Free energy of the Blume–Emery–Griffiths model on the dice lattice

The infinite dice lattice has sites A, B and C in each cell (x,y). The bonds are A–B, A–B(−1,0), A–B(0,−1), B–C, B–C(−1,0), B–C(0,−1) and their translates, where a bare letter means cell 0. Each site has a spin σ = +1, 0 or −1. The Boltzmann weight has a factor (1/6)^(σᵢσⱼ) · (1/2)^(σᵢ²σⱼ²) for each bond and (1/8)^(σᵢ²) for each site. Z sums these weights on a box of N sites with free boundaries. Bound p = lim (ln Z)/N, which is −βf per site.

Bounds are rounded outwards (lower ones down, upper ones up). Gaps and percentages come from the printed numbers.

Give the states +, 0, − independent probabilities (8/11, 3/11, 0) on A and C; (0, 1/16, 15/16) on B. By Gibbs–Bogoliubov, p is at least any state's entropy plus its mean log weight, here 0.46857 − (15/11) ln(1/6) + (15/11) ln(1/2) + 0.79735 ln(1/8), so p ≥ 0.3086.

Order the sites by y, then x, then letter, and write the weight as a product of one factor W per site, which depends on that site and on a few earlier ones, its shield. Summing over the last site turns its W into a number R(shield), and so on backwards, so each site multiplies Z by between min R and max R. Moving a positive factor from some sites in one W to their translates in another leaves p unchanged, and can make R more even. Each site is numbered 0, and its shield 1, 2, … is the first k of its list, but always includes those before the semicolon, with which it interacts.
A: B(−1,0), B(0,−1); C(−1,0), C(0,−1), B(1,−1), C(1,−1), B(2,−1)
B: A, C(−1,0), C(0,−1); B(1,−1), C(1,−1), B(2,−1), B(−1,0)
C: B; C(1,−1), B(2,−1), B(1,−1), C(2,−1), C(−1,0), B(3,−1)
Shield states are listed up to reversing all spins.

With nothing moved, only the sites that interact with site 0 matter.
A: W = (1/6)^(σ₀σ₁ + σ₀σ₂) · (1/2)^(σ₀²σ₁² + σ₀²σ₂²) · (1/8)^(σ₀²), so R(++) = 0.001 + 1 + 1.125 = 2.126, R(+0) = R(0+) = 0.010 + 1 + 0.375 = 1.385, R(+−) = 2×0.0313 + 1 ≈ 1.063, R(00) = 2×0.125 + 1 = 1.250.
B: W = (1/6)^(σ₀σ₁ + σ₀σ₂ + σ₀σ₃) · (1/2)^(σ₀²σ₁² + σ₀²σ₂² + σ₀²σ₃²) · (1/8)^(σ₀²), so R(+++) = 7×10⁻⁵ + 1 + 3.375 ≈ 4.375, R(++0) = R(+0+) = R(0++) = 0.001 + 1 + 1.125 = 2.126, R(++−) = R(+−+) = R(+−−) = 0.0026 + 1 + 0.0938 ≈ 1.096, R(+00) = R(0+0) = R(00+) = 0.010 + 1 + 0.375 = 1.385, R(+0−) = R(+−0) = R(0+−) = 2×0.0313 + 1 ≈ 1.063, R(000) = 2×0.125 + 1 = 1.250.
C: W = (1/6)^(σ₀σ₁) · (1/2)^(σ₀²σ₁²) · (1/8)^(σ₀²), so R(+) = 1/96 + 1 + 3/8 = 133/96, R(0) = 2×1/8 + 1 = 5/4.
Hence, rounding outwards, 1.062 × 1.062 × 5/4 ≤ e^(3p) ≤ 2.126 × 4.376 × 133/96, and 0.114 ≤ p ≤ 0.853.

At k = 2, move factors from 2 of A to 0 of B.
A: W = (1/6)^(σ₀σ₁ + σ₀σ₂) · (1/2)^(σ₀²σ₁² + σ₀²σ₂²) · (1/8)^(σ₀²) · (5/4)^(σ₂²), so R(++) = 0.001 + 1.250 + 1.406 = 2.657, R(+0) = 0.010 + 1 + 0.375 = 1.385, R(+−) = 2×0.039 + 1.250 = 1.328, R(0+) = 0.013 + 1.250 + 0.469 = 1.732, R(00) = 2×0.125 + 1 = 1.250.
B: W = (1/6)^(σ₀σ₁ + σ₀σ₂ + σ₀σ₃) · (1/2)^(σ₀²σ₁² + σ₀²σ₂² + σ₀²σ₃²) · (1/8)^(σ₀²) · (4/5)^(σ₀²), so R(+++) = 6×10⁻⁵ + 1 + 2.700 ≈ 3.700, R(++0) = R(+0+) = R(0++) = 0.001 + 1 + 0.900 = 1.901, R(++−) = R(+−+) = R(+−−) = 0.002 + 1 + 0.075 = 1.077, R(+00) = R(0+0) = R(00+) = 0.008 + 1 + 0.300 = 1.308, R(+0−) = R(+−0) = R(0+−) = 2×0.025 + 1 = 1.050, R(000) = 2×0.100 + 1 = 1.200.
C: W = (1/6)^(σ₀σ₁) · (1/2)^(σ₀²σ₁²) · (1/8)^(σ₀²), so R(++) = R(+0) = R(+−) = 1/96 + 1 + 3/8 = 133/96, R(0+) = R(00) = 2×1/8 + 1 = 5/4.
Hence, rounding outwards, 1.250 × 1.050 × 5/4 ≤ e^(3p) ≤ 2.658 × 3.701 × 133/96, and 0.165 ≤ p ≤ 0.871.

At k = 4, move factors from 1,2 of A to 0,4 of B; 1,3 of A to 1,0 of C; 2,3 of A to 4,0 of C; 1,2 of B to 0,3 of A; 1,3 of B to 0,4 of A and 2,3 of B to 0,2 of C.
A: W = (1/6)^(σ₀σ₁ + σ₀σ₂) · (1/2)^(σ₀²σ₁² + σ₀²σ₂²) · (1/8)^(σ₀²) · (4/5)^(σ₁σ₂) · (8/7)^(σ₁σ₃ + σ₂σ₃) · (3/2)^(σ₀σ₃) · (7/5)^(σ₀σ₄). The 41 sums run from R(+0−+) = 0.0085 + 0.8750 + 0.3516 ≈ 1.235 to R(+++−) = 0.001 + 1.045 + 1.097 = 2.143.
B: W = (1/6)^(σ₀σ₁ + σ₀σ₂ + σ₀σ₃) · (1/2)^(σ₀²σ₁² + σ₀²σ₂² + σ₀²σ₃²) · (1/8)^(σ₀²) · (5/4)^(σ₀σ₄) · (2/3)^(σ₁σ₂) · (5/7)^(σ₁σ₃ + σ₂σ₃). The 41 sums run from R(0000) = 2×0.125 + 1 = 1.250 to R(+++−) = 2×10⁻⁵ + 0.340 + 1.435 ≈ 1.775.
C: W = (1/6)^(σ₀σ₁) · (1/2)^(σ₀²σ₁²) · (1/8)^(σ₀²) · (7/8)^(σ₀σ₁ + σ₀σ₄) · (7/5)^(σ₀σ₂). The 41 sums run from R(00+0) = 2×0.125 + 1 = 1.250 to R(+−++) = 0.0057 + 1 + 0.6857 ≈ 1.691.
Hence, rounding outwards, 1.235 × 1.250 × 1.250 ≤ e^(3p) ≤ 2.144 × 1.776 × 1.692, and 0.219 ≤ p ≤ 0.621.

Next, arbitrary moved factors are optimized for each side separately, the lower one by a local search, which tries breaking the symmetry only up to k = 6. The upper bound is then the Markov entropy decomposition, which replaces the entropy per site by that of a site given its shield. Gaps are relative to Δ = p + 0.9038, the gain over uniformly random states, which is 1.24 at the midpoint of the best bounds.
k | shield states | p ≥ | p ≤ | gap/Δ | time
1 | 21 | 0.310 | 0.491 | 15% | 0.3 s
2 | 24 | 0.310 | 0.440 | 10% | 0.3 s
3 | 42 | 0.314 | 0.429 | 9.3% | 0.3 s
4 | 123 | 0.314 | 0.377 | 5.1% | 0.5 s
5 | 366 | 0.314 | 0.364 | 4.0% | 1 s
6 | 1,095 | 0.314 | 0.355 | 3.3% | 8 s
7 | 3,282 | 0.314 | 0.352 | 3.1% | 33 s

Adding C(0,−1) for A, B(1,−1) for B and B(1,−1) for C at k = 4 divides the gap by 1.8, while adding B(2,−1) for A, B(−1,0) for B and B(3,−1) for C at k = 7 removes 7.3% of it. The table's best lower bound uses factors that break the symmetry as the product state does. The symmetric ones found give only 0.247. The Bethe approximation, 0.3346, is not excluded by the bounds. At k = 5, the upper bound is 0.853 with nothing moved, 0.491 with one-site factors, 0.378 with pairs and 0.364 with triples, as with all factors.

The local distribution that attains the k = 7 upper bound has, uncertified, ⟨σᵢσⱼ⟩ = −0.458, ⟨σᵢ²σⱼ²⟩ = 0.460 and ⟨σᵢ²⟩ = 0.609, against −0.682, 0.682 and 0.797 in the product state. With the weight (1/8)^(σᵢ²) changed to w^(σᵢ²), the bounds on p are these.
w | product state ≥ | k = 5 ≥ | k = 5 ≤
1/15 | 0.110 | 0.1412 | 0.1488
1/10 | 0.154 | 0.211 | 0.255
1/8 | 0.308 | 0.314 | 0.364
1/6 | 0.548 | 0.554 | 0.568
1/5 | 0.707 | 0.7112 | 0.7175
1/3 | 1.171 | 1.1716 | 1.1737